Bazley's bounds for two particles on a 4-sphere, with inverse-quartic repulsion

Two spin-½ fermions on the surface of a 4-sphere in ℝ⁵ have H = −½(∇₁² + ∇₂²) + V, with V = 30/r⁴ along the chord r, for unit radius. E is the second level of symmetry ¹S, whose states are functions of r alone.

Bounds are rounded outwards (lower ones down, upper ones up). Gaps come from the printed numbers.

Write the state as f(r) times the free state with orbital momenta 0 and 0. On f, H = K + V, and means ⟨…⟩ have the weight r³(4 − r²) on [0, 2]. Here Krᵏ = ¼k(k + 6) rᵏ − k(k + 2) rᵏ⁻², so Kr² = −8 + 4r². ⟨Krᵏ⟩ = 0 gives ⟨r²⟩ = 2, ⟨r⁴⟩ = 24/5, ⟨r⁶⟩ = 64/5 and ⟨r⁸⟩ = 256/7.

K has eigenfunctions f₀ = 1 and f₁ = 1 − (1/2)r², at 0 and 4, and ⟨f₁²⟩ = ⟨1 − r² + (1/4)r⁴⟩ = 1 − 2 + 6/5 = 1/5. If P projects on the first n, Schwarz's inequality gives Bazley's V ≥ P(PV⁻¹P)⁻¹P. K plus this smaller operator is an n × n matrix with all other levels untouched, so its levels are lower bounds. V⁻¹ = r⁴/30 needs
⟨f₀|r⁴|f₀⟩ = ⟨r⁴⟩ = 24/5
⟨f₀|r⁴|f₁⟩ = ⟨r⁴ − (1/2)r⁶⟩ = 24/5 − 32/5 = −8/5
⟨f₁|r⁴|f₁⟩ = ⟨r⁴ − r⁶ + (1/4)r⁸⟩ = 24/5 − 64/5 + 64/7 = 8/7.
Normalized, V⁻¹ ≈ [[0.1600, −0.1193], [−0.1193, 0.1905]], which is inverted before rounding.
For n = 2, inverting and adding K gives [[11.719, 7.337], [7.337, 13.844]], with second eigenvalue 12.7815 + √(1.0625² + 7.337²) ≈ 20.195. Merging all its eigenvalues, 5.368 and 20.195, with the untouched 10, 18, … leaves E ≥ 10.000.

Against the weight's r³, ⟨r⁻⁴⟩ diverges, so first-order theory gives no upper bound. Here are the bounds on E, with gaps relative to V's shift of this level, about 10.1.
n | lower | below the final upper bound
2 | 10.000 | 41%
3 | 13.529 | 6.1%
4 | 14.129 | 0.14%
8 | 14.14283 | 0.0021%
16 | 14.143041526 | 6.6×10⁻⁷%
32 | 14.1430415842 | 8.7×10⁻⁸%
Inner projections and Rayleigh–Ritz on 16 powers of r, odd ones included and the trial ones starting at r (0.12 s), give 14.143041579 ≤ E ≤ 14.143041593. Altogether 14.1430415842 ≤ E ≤ 14.143041593.